Ground-state phase diagram of the Ising model on the kagome bilayer

The infinite kagome bilayer consists of the integer points (x, y, z) with z = 0 or 1, and x and y not both even, with metric R² = x² + xy + y² + z². Each site has a spin σ = ±1, and H = Σ J σᵢσⱼ, counting each pair once, with couplings labelled by symmetry class.

class | R² | example | pairs per site
1 | 1 | (1,0,0) to (0,1,0), Δz = 0 | 2
1′ | 1 | (1,0,0) to (1,0,1), Δz = ±1 | 1/2
2 | 2 | (0,1,0) to (1,0,1) | 2
4′ | 4 | (0,1,0) to (2,1,0), a site at its midpoint | 2

Bound the ground-state energy per site, E₀, for all real J₁, J₁′, J₂ and J₄′.

With spatial averages C = ⟨σᵢσⱼ⟩, the energy per site is E = 2J₁C₁ + (1/2)J₁′C₁′ + 2J₂C₂ + 2J₄′C₄′. An inequality that holds in every state of a small cluster can be averaged over all the cluster's symmetry images. That makes it a linear constraint on these moments in any configuration, periodic or not. Below, a, b, c, … are the values on a cluster's sites, in order, and brackets give the classes of their pairs.

On the straight row a (0,1,0), b (1,1,0), c (2,1,0) [ab, bc in class 1; ac in 4′], ⟨(a−b+c)²⟩ = 3 − 4C₁ + 2C₄′ ≥ 1, as the sum is odd, so L₁ = 1 − 2C₁ + C₄′ ≥ 0.
On the right triangle a (1,0,0), b (0,1,0), c (1,0,1) [ab in 1; ac in 1′; bc in 2], (b+c−a)² ≥ 1 gives L₂ = 1 − C₁ − C₁′ + C₂ ≥ 0.
On the sites of L₂, (a−b+c)² ≥ 1 gives L₃ = 1 − C₁ + C₁′ − C₂ ≥ 0.
On (0,1,0), (2,1,0), (1,1,1) [ac, bc in 2; ab in 4′], (a+b−c)² ≥ 1 gives L₄ = 1 − 2C₂ + C₄′ ≥ 0.
On the sites of L₄, (a+b+c)² ≥ 1 gives L₅ = 1 + 2C₂ + C₄′ ≥ 0.
On (1,0,0), (0,1,0), (1,1,1) [ab in 1; ac, bc in 2], (a+b−c)² ≥ 1 gives L₆ = 1 + C₁ − 2C₂ ≥ 0.
On the sites of L₆, (a+b+c)² ≥ 1 gives L₇ = 1 + C₁ + 2C₂ ≥ 0.
On the sites of L₁, (a+b+c)² ≥ 1 gives L₈ = 1 + 2C₁ + C₄′ ≥ 0.
On (1,0,0), (0,1,0), (1,1,0) [all pairs in class 1], (a+b+c)² ≥ 1 gives L₉ = 1 + 3C₁ ≥ 0.
On a (1,0,0), b (0,1,0), c (1,1,0), d (1,0,1), e (0,1,1) [ab, ac, bc, de in 1; ad, be in 1′; ae, bd, cd, ce in 2], ⟨(a+b+c−d−e)²⟩ = 5 + 8C₁ − 4C₁′ − 8C₂ ≥ 1, so L₁₀ = 1 + 2C₁ − C₁′ − 2C₂ ≥ 0.
On the sites of L₁₀, ⟨(a+b+c+d+e)²⟩ = 5 + 8C₁ + 4C₁′ + 8C₂ ≥ 1, so L₁₁ = 1 + 2C₁ + C₁′ + 2C₂ ≥ 0.

These, with the obvious 1 − C₄′ ≥ 0, enclose a polytope with 12 vertices. As E is linear, its least value at a vertex bounds E₀ from below.

vertex | k with Lₖ = 0 | C₁ | C₁′ | C₂ | C₄′ | E
I | 1, 2, 3, 4, 6, 10 | 1 | 1 | 1 | 1 | (4J₁ + J₁′ + 4J₂ + 4J₄′)/2
II | 1, 2, 3, 5, 7, 11 | 1 | −1 | −1 | 1 | (4J₁ − J₁′ − 4J₂ + 4J₄′)/2
III | 2, 7, 9, 10 | −1/3 | 1 | −1/3 | 1 | (3J₁′ + 12J₄′ − 4J₁ − 4J₂)/6
IV | 7, 9, 11 | −1/3 | 1/3 | −1/3 | 1 | (J₁′ + 12J₄′ − 4J₁ − 4J₂)/6
V | 6, 9, 10 | −1/3 | −1/3 | 1/3 | 1 | (4J₂ + 12J₄′ − 4J₁ − J₁′)/6
VI | 3, 6, 9, 11 | −1/3 | −1 | 1/3 | 1 | (4J₂ + 12J₄′ − 4J₁ − 3J₁′)/6
VII | 2, 5, 7, 8, 9, 10 | −1/3 | 1 | −1/3 | −1/3 | (3J₁′ − 4J₁ − 4J₂ − 4J₄′)/6
VIII | 5, 7, 8, 9, 11 | −1/3 | 1/3 | −1/3 | −1/3 | (J₁′ − 4J₁ − 4J₂ − 4J₄′)/6
IX | 4, 6, 8, 9, 10 | −1/3 | −1/3 | 1/3 | −1/3 | (4J₂ − 4J₁ − J₁′ − 4J₄′)/6
X | 3, 4, 6, 8, 9, 11 | −1/3 | −1 | 1/3 | −1/3 | (4J₂ − 4J₁ − 3J₁′ − 4J₄′)/6
XI | 1, 2, 4, 5, 8, 10 | 0 | 1 | 0 | −1 | (J₁′ − 4J₄′)/2
XII | 1, 3, 4, 5, 8, 11 | 0 | −1 | 0 | −1 | (−J₁′ − 4J₄′)/2

Periodic structures realize these:
I: σ = +1 everywhere.
II: σ = −1 only where z ≡ 0 mod 2 (6-site cell).
III: σ = −1 only where x + y ≡ 0 mod 2 (6-site cell).
IV: σ = −1 only at (1,1,0), (0,1,1), (1,1,1), with periods (2,0,0), (0,2,0) (6-site cell).
V: σ = +1 only at (0,1,0), (1,0,1), with periods (2,0,0), (0,2,0) (6-site cell).
VI: σ = −1 only where x + z ≡ 0 mod 2 (6-site cell).
VII: σ = −1 only where 2x + y ≡ 0, 1 mod 4 (12-site cell).
VIII: σ = −1 only where 2x + y − z ≡ 0, 1 mod 4 (12-site cell).
IX: σ = −1 only where 2x + y + z ≡ 0, 1 mod 4 (12-site cell).
X: σ = −1 only where 2x + y + 2z ≡ 0, 3 mod 4 (12-site cell).
XI: σ = −1 only at (1,0,0), (3,0,0), (0,1,0), (1,1,0), (0,3,0), (3,3,0), (1,0,1), (3,0,1), (0,1,1), (1,1,1), (0,3,1), (3,3,1), with periods (4,0,0), (0,4,0) (24-site cell).
XII: σ = −1 only at (1,0,0), (3,0,0), (0,1,0), (3,1,0), (0,3,0), (1,3,0), (1,1,1), (2,1,1), (1,2,1), (3,2,1), (2,3,1), (3,3,1), with periods (4,0,0), (0,4,0) (24-site cell).

As all 12 are realized, the bound is always exact. A realized vertex is a ground state wherever no adjacent vertex (in brackets) is lower, for example:
X: 8J₁ + 3J₁′ + 4J₂ + 8J₄′ ≥ 0 (I), J₄′ ≥ 0 (VI), J₁′ ≥ 2J₂ (VIII), J₁′ ≥ 0 (IX), J₁ ≥ J₂ + 2J₄′ (XII).
XI: J₁ + J₂ + 2J₄′ ≥ 0 (I), 2J₁ + 4J₄′ ≥ J₁′ + 2J₂ (II), 2J₄′ ≥ J₁ + J₂ (VII), J₂ + 2J₄′ ≥ J₁ + J₁′ (IX), J₁′ ≤ 0 (XII).
XII: 2J₁ + J₁′ + 2J₂ + 4J₄′ ≥ 0 (I), J₁ + 2J₄′ ≥ J₂ (II), J₁′ + 2J₄′ ≥ J₁ + J₂ (VIII), J₂ + 2J₄′ ≥ J₁ (X), J₁′ ≥ 0 (XI).

The last table starts from the box in which each moment has its own range, and admits the Lₖ by cluster size. It counts the region's vertices and those that a structure realizes. The searches whose results were kept took 0.6 s.

inequalities | vertices | realized | relative volume
none | 16 | 2 | 9.82
up to 3 sites | 12 | 8 | 1.30
up to 5 sites | 12 | 12 | 1.00